Casimir bounds for V₇ as a 7-site fragment of the face-centred cubic lattice

All 7 sites are V⁴⁺ (s = 1/2). H = Σ J Sᵢ·Sⱼ over 13 bonds (model values, cm⁻¹):
J = 40 on 1–2, 1–3, 1–4, 2–3, 2–5, 3–4, 3–5, 3–7, 4–5, 4–6, 4–7, 5–6, 5–7
Bound E₀, the lowest of its 128 energies, by splitting H into solvable pieces.

Bounds are rounded outwards (lower ones down, upper ones up). Gaps, the slack and its shares come from the printed numbers.

If H is a sum of pieces, E₀ is at least the sum of their lowest eigenvalues. S(A) sums the spins on the sites A, so S(A)² = Σ s(s+1) + 2Σ Sᵢ·Sⱼ. Two such spins of sizes a and b, coupled to c (written a ⊗ b → c), have S(A)·S(B) = [c(c+1) − a(a+1) − b(b+1)]/2. Images are under (1 2)(4 5).

Minimizing each bond, E₀ ≥ −13×40×(1/2)×(1/2 + 1) = −390. That would need S₃·S(1,2,4,5,7) = −5×0.75 = −3.75, below its minimum −1.75.

A star is a site with some of its neighbours. A linear program shares the couplings among stars:
  20 S₃·S(1,2,4,5,7) ≥ −20×(1/2)×(5/2 + 1) = −35
  20 S₄·S(1,3,5,6,7) ≥ −20×(1/2)×(5/2 + 1) = −35; likewise S₅·S(2,3,4,6,7)
  20 S₁·S(2,3,4) ≥ −20×(1/2)×(3/2 + 1) = −25; likewise S₂·S(1,3,5)
  20 S₇·S(3,4,5) ≥ −20×(1/2)×(3/2 + 1) = −25
  20 S₆·S(4,5) ≥ −20×(1/2)×(1 + 1) = −20
Pairs in several pieces get their full J: 2×20 = 40 on 1–2, 1–3, 1–4, 3–4, 3–7, 4–5, 4–6, 4–7 (and pairs equivalent by symmetry). So E₀ ≥ −35 − 2×35 − 2×25 − 25 − 20 = −200. No weights do better: ⟨Sᵢ·Sⱼ⟩ = −0.5 on 1–2, 1–4, 2–5, 4–6, 5–6; −0.25 on 1–3, 2–3, 3–4, 3–5, 4–5, 4–7, 5–7; −0.75 on 3–7 obeys all such inequalities at this energy. But it makes S(3,4,7)² = 2.25 + 2×(−2×0.25 − 0.75) = −0.25, below its minimum 0.75.

Adding triangles and tetrahedra:
  10 S₄·S(1,6,7) ≥ −10×(1/2)×(3/2 + 1) = −12.5; likewise S₅·S(2,6,7)
  10 S₁·S(2,4) ≥ −10×(1/2)×(1 + 1) = −10; likewise S₂·S(1,5)
  10 S(1,2,3)² ≥ 10×(1/2)×(3/2) = 7.5
  10 S(1,3,4)² ≥ 10×(1/2)×(3/2) = 7.5; likewise S(2,3,5)²
  10 S(3,4,7)² ≥ 10×(1/2)×(3/2) = 7.5; likewise S(3,5,7)²
  15 S(4,5,6)² ≥ 15×(1/2)×(3/2) = 11.25
  5 S(4,5,7)² ≥ 5×(1/2)×(3/2) = 3.75
Pairs in several pieces get their full J: 20 + 2×10 = 40 on 1–2, 1–4, 4–7; 2×20 = 40 on 1–3, 3–4, 3–7; 30 + 10 = 40 on 4–5, 4–6 (and pairs equivalent by symmetry). Subtract the squares' s(s+1) terms, 210×0.75 = 157.5. So E₀ ≥ −2×12.5 − 2×10 + 7.5 + 2×7.5 + 2×7.5 + 11.25 + 3.75 − 157.5 = −150. Bicliques such as S(1,5)·S(2,3,4) gain nothing.

S(A)², S(B)² and S(A)·S(B) commute, so mixed pieces are solvable too, bonded or not:
  10 S(1,4,6)·S(2,3,5,7) + (20/3) S(1,4,6)² + 5 S(2,3,5,7)² is least at 1/2 ⊗ 1 → 1/2: 10×(−1) + (20/3)×(3/4) + 5×2 = 5 [2 images]
  10 S₄·S(1,3,5,6,7) + (5/3) S(1,3,5,6,7)² is least at 1/2 ⊗ 3/2 → 1: 10×(−5/4) + (5/3)×(15/4) = −25/4 [2 images]
  −20 S₆·S(1,2,3,7) + 5 S(1,2,3,7)² is least at 1/2 ⊗ 1 → 3/2: −20×(1/2) + 5×2 = 0
  −(20/3) S₁·S(5,6) + (5/3) S(5,6)² is least at 1/2 ⊗ 1 → 3/2: −(20/3)×(1/2) + (5/3)×2 = 0 [2 images]
  −(40/3) S₁·S(5,7) + (10/3) S(5,7)² is least at 1/2 ⊗ 1 → 3/2: −(40/3)×(1/2) + (10/3)×2 = 0 [2 images]
  (10/3) S(1,3,4)² ≥ (10/3)×(1/2)×(3/2) = 5/2; likewise S(2,3,5)²
  −(20/3) S₆·S(3,7) + (5/3) S(3,7)² is least at 1/2 ⊗ 1 → 3/2: −(20/3)×(1/2) + (5/3)×2 = 0
  −20 S₇·S(1,2) + 5 S(1,2)² is least at 1/2 ⊗ 1 → 3/2: −20×(1/2) + 5×2 = 0
  −(10/3) S₁·S₅ ≥ −(10/3)×(1/2)×(1/2) = −5/6; likewise S₂·S₄
Pairs in several pieces get their full J: 4×10 = 40 on 1–2, 4–5; 3×10 + 20/3 + 10/3 = 40 on 1–3, 3–4, 4–7; 40/3 + 2×10 + 20/3 = 40 on 1–4; 2×10 + 10/3 − 10/3 − 20/3 − 40/3 = 0 on 1–5; 40/3 + 10 + 10/3 − 20/3 − 20 = 0 on 1–6; 3×10 + 10/3 − 40/3 − 20 = 0 on 1–7; 2×10 + 2×10/3 − 20/3 − 20 = 0 on 3–6, 6–7; 3×10 + 3×10/3 = 40 on 3–7; 40/3 + 2×10 + 2×10/3 = 40 on 4–6 (and pairs equivalent by symmetry). Subtract the squares' s(s+1) terms, 170×(3/4) = 255/2. So E₀ ≥ 2×5 − 2×25/4 + 2×5/2 − 2×5/6 − 255/2 = −380/3.

Any state's mean energy bounds E₀ from above. A collinear state with 2, 3, 4 down frustrates 2–3, 3–4, 5–6, 5–7 and gives −9×10 + 4×10 = −50. In a coupled state Sᵢ acts as gᵢS(A) (projection theorem), with g = 1 at first. Joining A to B adds the energy K times the product S(A)·S(B), where K = Σ J gᵢgⱼ over the bonds between them:
  Align S(2,3) to 1: g = 1/2, inner bonds 40×0.25 = 10.
  Align S(6,7) to 1: g = 1/2.
  S₁ with S(2,3), 1/2 ⊗ 1 → 1/2: product (0.75 − 0.75 − 2)/2 = −1, K = 2×40×(1/2) = 40, energy −40; g scales by (0.75 − 1)/0.75 = −1/3 and 4/3.
  S₄ with S(6,7), 1/2 ⊗ 1 → 1/2: product (0.75 − 0.75 − 2)/2 = −1, K = 2×40×(1/2) = 40, energy −40; g scales by (0.75 − 1)/0.75 = −1/3 and 4/3.
  S(1,2,3) with S(4,6,7), 1/2 ⊗ 1/2 → 1: product (2 − 0.75 − 0.75)/2 = 0.25, K = 40×(−1/3)×(−1/3) + 40×(−1/3)×(2/3) + 40×(2/3)×(2/3) = 40/3, energy 10/3; g scales by 1/2 and 1/2.
  S(1,2,3,4,6,7) with S₅, 1 ⊗ 1/2 → 1/2: product (0.75 − 2 − 0.75)/2 = −1, K = 4×40×(1/3) + 40×(−1/6) = 140/3, energy −140/3.
So E₀ ≤ 10 − 2×40 + 10/3 − 140/3 = −340/3, with S = 1/2.

method | certified E₀ | relative gap to −121.35
13 bonds | ≥ −390.00 | 221%
+ 91 stars | ≥ −200.00 | 65%
+ 9 triangles and tetrahedra | ≥ −150.00 | 24%
+ 17 bicliques | ≥ −150.00 | 24%
15 pieces as above | ≥ −126.67 | 4.4%
best mixed pieces found (<0.1 s) | ≥ −126.01 | 3.8%
SDP, ⟨O†O⟩ ≥ 0 for O linear in the spins (13 moments, <0.1 s) | ≥ −183.80 | 51%
SDP, O quadratic (70 moments, <0.1 s) | ≥ −123.34 | 1.6%
collinear | ≤ −50.00 | 59%
coupled | ≤ −113.33 | 6.6%
diagonalization (blocks ≤ 14, <0.1 s) | −121.36 to −121.35 | 0

Uncertified ⟨Sᵢ·Sⱼ⟩, averaged over images, in the ground state (coupled state in brackets): −0.139 (−0.500) on 1–2, −0.241 (−0.125) on 1–3, −0.516 (−0.153) on 1–4, 0.120 (−0.194) on 3–4, −0.561 (0.111) on 3–7, −0.139 (0.167) on 4–5, −0.241 (−0.417) on 4–6, −0.219 (−0.417) on 4–7. The last split's slack, −121.35 + 126.67 = 5.32, divides among its pieces by how far their means in that state (from unrounded correlations) exceed their minima:
piece | mean | minimum | share with images
(10/3) S(1,3,4)² | 3.25 | 2.5 | 28%
−(10/3) S₁·S₅ | −0.33 | −5/6 | 19%
10 S(1,4,6)·S(2,3,5,7) + (20/3) S(1,4,6)² + 5 S(2,3,5,7)² | 5.38 | 5 | 14%
−(40/3) S₁·S(5,7) + (10/3) S(5,7)² | 0.26 | 0 | 10%
−(20/3) S₁·S(5,6) + (5/3) S(5,6)² | 0.23 | 0 | 9%
−20 S₇·S(1,2) + 5 S(1,2)² | 0.30 | 0 | 6%
−(20/3) S₆·S(3,7) + (5/3) S(3,7)² | 0.27 | 0 | 5%
10 S₄·S(1,3,5,6,7) + (5/3) S(1,3,5,6,7)² | −6.12 | −6.25 | 5%
−20 S₆·S(1,2,3,7) + 5 S(1,2,3,7)² | 0.23 | 0 | 4%

Diagonalization finds S = 1/2 for the ground state. It puts other total spins, led by 3/2, above −82.03, so at least 39.32 cm⁻¹ higher.